Consistent marginals for the spin-3/2 XXZ chain with a field along x

Each site n ∈ ℤ has a spin Sₙ of length 3/2 (ħ = 1), and

H = Σₙ [SˣₙSˣₙ₊₁ + SʸₙSʸₙ₊₁ + 2 SᶻₙSᶻₙ₊₁ − 3 Sˣₙ].

Bound the ground-state energy per site, e, by requiring a cluster's density matrix to look translation invariant.

Gaps and percentages come from the printed, rounded numbers, unless stated otherwise.

On S₁S₂S₃, sharing each term equally among its copies gives

K = (1/2) (Sˣ₁Sˣ₂ + Sʸ₁Sʸ₂ + Sˣ₂Sˣ₃ + Sʸ₂Sʸ₃) + Sᶻ₁Sᶻ₂ + Sᶻ₂Sᶻ₃ − Sˣ₁ − Sˣ₂ − Sˣ₃,

whose translates add up to H. The lowest of the 64 levels of K is −5.7661. So e ≥ −5.767 (bounds are verified and rounded outwards). Averaged over translations, the true state has the same reduced density matrix (marginal) on S₁S₂ and S₂S₃, and minimizing ⟨K⟩ under that condition raises the bound to −5.447. To see what matters, each row below requires one more operator to have the same mean on all its copies in the cluster. Each was picked for its gain and simplicity, from up to 13 tried at that step.

operator | copies' means in the previous optimal density matrix | e ≥ | part of the full gain so far | lost if only this row is dropped (from unrounded values)
Sˣₙ | 0.83, −0.17, 0.83 | −5.502 | 83% | 60%
(Sᶻₙ)² | 2.037, 1.959, 2.037 | −5.460 | 96% | 14%
(Sˣₙ)² | 0.84, 0.93, 0.84 | −5.451 | 99% | 3%

The multipliers of these conditions add terms that cancel between translates. Rounded, they give the certificate

K′ = 0.5 (Sˣ₁Sˣ₂ + Sʸ₁Sʸ₂) + 0.5 (Sˣ₂Sˣ₃ + Sʸ₂Sʸ₃) + Sᶻ₁Sᶻ₂ + Sᶻ₂Sᶻ₃ − 0.4 Sˣ₁ − 2.2 Sˣ₂ − 0.4 Sˣ₃ + 0.4 (Sᶻ₁)² − 0.8 (Sᶻ₂)² + 0.4 (Sᶻ₃)² − 0.1 (Sˣ₁)² + 0.2 (Sˣ₂)² − 0.1 (Sˣ₃)².

The lowest of the 64 levels of K′ is −5.4651. So e ≥ −5.466. The last row's −5.451 uses the multipliers before rounding, and the full −5.447 uses all the conditions, in separate certificates.

On S₁…S₄, equal shares give −5.6092, and equal marginals on S₁S₂S₃ and S₂S₃S₄ give −5.4193.

operator | copies' means in the previous optimal density matrix | e ≥ | part of the full gain so far | lost if only this row is dropped (from unrounded values)
Sˣₙ | 0.79, 0.23, 0.23, 0.79 | −5.4636 | 77% | 49%
SᶻₙSᶻₙ₊₁ | −1.920, −1.883, −1.920 | −5.4388 | 90% | 3%
SʸₙSʸₙ₊₁ | −0.29, −0.17, −0.29 | −5.4240 | 98% | 9%
(Sᶻₙ)² | 2.049, 2.028, 2.028, 2.049 | −5.4218 | 99% | 1%

Rounded, the multipliers of these conditions give

K″ = 0.3 (Sˣ₁Sˣ₂ + Sʸ₁Sʸ₂) + 0.4 (Sˣ₂Sˣ₃ + Sʸ₂Sʸ₃) + 0.3 (Sˣ₃Sˣ₄ + Sʸ₃Sʸ₄) + 0.2 Sᶻ₁Sᶻ₂ + 1.6 Sᶻ₂Sᶻ₃ + 0.2 Sᶻ₃Sᶻ₄ − 0.2 Sˣ₁ − 1.3 Sˣ₂ − 1.3 Sˣ₃ − 0.2 Sˣ₄ − 0.1 Sʸ₁Sʸ₂ + 0.2 Sʸ₂Sʸ₃ − 0.1 Sʸ₃Sʸ₄ + 0.1 (Sᶻ₁)² − 0.1 (Sᶻ₂)² − 0.1 (Sᶻ₃)² + 0.1 (Sᶻ₄)².

The lowest of the 256 levels of K″ is −5.4267. So e ≥ −5.4267. The last row's −5.4218 uses the multipliers before rounding, and the full −5.4193 uses all the conditions, in separate certificates.

Matrix-product states of bond dimension χ give e ≤ −5.4101 (χ = 2), −5.4131 (χ = 4) and −5.4132 (χ = 8 to 32). The best product state found has −5.2500, so the correlation energy is about 0.1632. The table's three lower bounds impose no condition, equal means for the terms of H, and equal marginals. The gap from the third to −5.4132 is given relative to the correlation energy.

cluster | states | no condition | terms of H | marginals | gap | time
S₁S₂ | 16 | −5.756 | −5.756 | −5.756 | 210% | 0.3 s
S₁S₂S₃ | 64 | −5.767 | −5.502 | −5.447 | 21% | 0.06 s
S₁…S₄ | 256 | −5.6092 | −5.426 | −5.4193 | 3.7% | 4 s

Hence −5.4193 ≤ e ≤ −5.4132. The lower bound comes from the marginals on S₁…S₄, by a separate certificate that is not printed. On S₁…S₄, operators outside H close 52% of the gap left at −5.426.

uncertified mean | optimum on 3 spins | on 4 | trial state
SˣₙSˣₙ₊₁ + SʸₙSʸₙ₊₁ | −0.295 | −0.204 | −0.171
SᶻₙSᶻₙ₊₁ | −1.885 | −1.923 | −1.934
Sˣₙ | 0.460 | 0.457 | 0.458
(Sᶻₙ)² | 1.999 | 2.035 | 2.043
(Sˣₙ)² | 0.900 | 0.903 | 0.907

The optimum has entropy under 0.01 bits on S₁S₂S₃ but 1.29 on S₁S₂, a drop that no translation-invariant state can have. On S₁…S₄ the drop is 1.2 bits.

With coefficient g on O = Sˣₙ, equal marginals within S₁S₂S₃ and freshly optimized trial states with χ ≤ 16 give:

g | e ≥ | e ≤ | product state | gap | ⟨O⟩ at the optimum | in the trial state
−0.75 | −4.794 | −4.776 | −4.547 | 7.9% | 0.114 | 0.112
−1.5 | −4.921 | −4.902 | −4.688 | 8.9% | 0.225 | 0.225
−3 | −5.447 | −5.4132 | −5.2500 | 21% | 0.460 | 0.458
−4.5 | −6.322 | −6.282 | −6.188 | 43% | 0.720 | 0.703
−6 | −7.564 | −7.530 | −7.500 | 113% | 1.001 | 0.963